Weighted clusters for the SU(5) Heisenberg model on the square-kagome lattice, J = (0.8, 1)

SU(5) spins, each with five colours, sit on the infinite square-kagome lattice (corner-sharing triangles around squares and octagons). Its 2D cell has six sites (A1, A2, B1 to B4), and B2(0,1) is B2 shifted by (0,1) cells. Each cell's twelve bonds form two symmetry classes:
class 1, J₁ = 0.8: A1–B1, A1–B2(0,1), A1–B3, A1–B4(0,1), A2–B1(−1,0), A2–B2(−1,0), A2–B3, A2–B4 (making a connected net)
class 2, J₂ = 1: B1–B2, B1–B3, B2–B4, B3–B4 (making squares)
H = Σ J Pᵢⱼ counts each bond once. Pᵢⱼ swaps two sites' colours. Bound the ground-state energy per site, e.

Bounds are rounded outwards (lower ones down, upper ones up). Gaps and percentages come from the printed numbers.

Let p₁, p₂ be the means of ⟨P⟩ over each class. Then e = (16/15)p₁ + (2/3)p₂. The contents of Young diagrams with at most five rows show p₁ ≥ −1 on a bond and p₂ ≥ −1 on a bond. Multiplying by 16/15 and 2/3 and summing gives e ≥ −1.7334.

Any state bounds e from above. These repeat a unit along the given cell vectors, perhaps with commuting or disjoint gates on top, so that interval arithmetic can evaluate them on the infinite lattice.
optimized unit | repeated by | e ≤
six unentangled spins | (1,0) (0,1) | 10⁻⁶
two 6-site clusters | (1,1) (1,−1) | −0.9017
one 6-site cluster joined by two 2-site gates | (1,0) (0,1) | −0.9359

For Anderson's cluster bound, spread one cell's total couplings, 6.4 for p₁ and 4 for p₂, over the matching terms in a cluster, to make an operator W. Averaged over its symmetry copies, ⟨W⟩ = 6e in the ground state, so e ≥ λ/6 for its lowest eigenvalue λ. The weights can be tuned, and other terms added with weights that cancel over equivalent places, since neither changes that average. These are four of 28 clusters tried with tuned weights, each the best trade-off of bound and simplicity in its size range, except III, picked as a weaker contrast:
I, a class-2 bond with two of its five neighbours: B1, B2, A1, A1(0,−1)
II, a triangle with four of its six neighbours: A1, B1, B3, B2, B4, A2, A2(1,0)
III, B1 with its four neighbours and two further sites: B1, B2, B3, A1, A2(1,0), B4(1,0), B4(0,1)
IV, a triangle with its six neighbours: A1, B1, B3, B2, B4, A2, A2(1,0), B2(0,1), B4(0,1)

The table has certified lower bounds on e, with the number of free weights in brackets. The gap is from a row's best bound to the best trial state's energy, relative to 1.2826, that state's depth below the infinite-temperature energy 26/75.
cluster | sites | bonds by class | equal weights | tuned weights | added pair terms | added three-site terms | gap | seconds
I | 4 | 2+1 | −1.7334 | none free | none free | none free | 62% | <0.1
II | 7 | 6+4 | −1.3493 | −1.3062 (4) | −1.3050 (6) | −1.3050 (15) | 29% | 0.3
III | 7 | 6+2 | −1.5225 | −1.4843 (2) | none free | none free | 43% | 0.2
IV | 9 | 8+5 | −1.3484 | −1.2192 (6) | −1.2169 (8) | not run | 22% | 0.9
On IV, tuned weights close 31% of the gap from −1.3484 and added pair terms 0.56%.

Number the sites of IV from 1 to 9. Each row's terms share its weight evenly.
for | terms | equal weight | mean in a ground state of that W | tuned weight
p₁ | 1–2, 1–3 | 1.6 | −0.260 | 2.81
p₁ | 1–8, 1–9 | 1.6 | −0.930 | 1.41
p₁ | 2–7, 3–6 | 1.6 | −0.941 | 1.93
p₁ | 4–7, 5–6 | 1.6 | −0.930 | 0.25
p₂ | 2–3 | 0.8 | −0.465 | 1.16
p₂ | 2–4, 3–5 | 1.6 | −0.915 | 2.23
p₂ | 4–5 | 0.8 | −0.694 | 0.65
p₂ | 8–9 | 0.8 | −1.000 | −0.04
Equal weights let p₁ be −0.941 on 2–7 but −0.260 on the equivalent 1–2. Tuning gives these two terms the weights 0.97 and 1.4, and both means become −0.660 in a mixture of the tuned W's lowest states. For the Young diagrams [3,3,1,1,1], [4,2,1,1,1], [3,2,2,1,1], [2,2,2,2,1], [5,1,1,1,1], W's lowest levels are −7.3178, −7.3152, −7.3136, −7.3136, −7.1205, and no other sector goes below the least of them. With these rounded weights, interval Cholesky factorization proves W ≥ −7.3179, so e ≥ −1.2197. The table's −1.2192 comes from a separate certificate, with the weights tuned to seven decimals.

That optimum still tells apart operators that the lattice makes equivalent. Added terms equalize the set below.
added terms | mean beforehand | weight
P on 1–4, 1–5 | 0.004 | 0.19
P on 2–6, 3–7 | −0.059 | −0.31
P on 4–6, 5–7 | 0.047 | 0.12
The eight earlier weights are now 2.52, 1.37, 2.38, 0.13, 1.65, 1.92, 0.46, −0.03. With this rounding, W ≥ −7.3033, so e ≥ −1.2173, a gain of 0.0024. The table's −1.2169 comes from a separate certificate, with the weights tuned to seven decimals.

The best lower bound is the table's entry for IV with added pair terms, whose certificate isn't printed. So −1.2169 ≤ e ≤ −0.9359, which is 0.9359 to 1.2169 below the unentangled state's 0.
uncertified mean | optimum of cluster IV | best trial state | difference × coefficient in e
p₁ | −0.6579 | −0.3154 | 0.3653
p₂ | −0.7726 | −0.8993 | −0.0845
The last column adds up to 0.2808, which differs from cluster IV's gap of 0.2810 owing to rounding.

Retuning cluster II, without added terms, at other values of J₁ gives these bounds, beside its uncertified means:
J₁ | e ≥ | p₁ | p₂
0.2 | −0.7637 | −0.40 | −0.98
0.4 | −0.8969 | −0.65 | −0.83
0.6 | −1.0907 | −0.78 | −0.70
1 | −1.5304 | −0.85 | −0.59
1.2 | −1.7589 | −0.86 | −0.57
1.6 | −2.2223 | −0.87 | −0.54
Used as a trial state at another J₁, the original ground state has energy e + ((4/3)p₁)(J₁ − 0.8), which can't be below that row's bound. Since e ≤ −0.9359, J₁ = 0.2 gives p₁ ≤ (−0.7637 + 0.9359)/(−0.8) ≤ −0.215.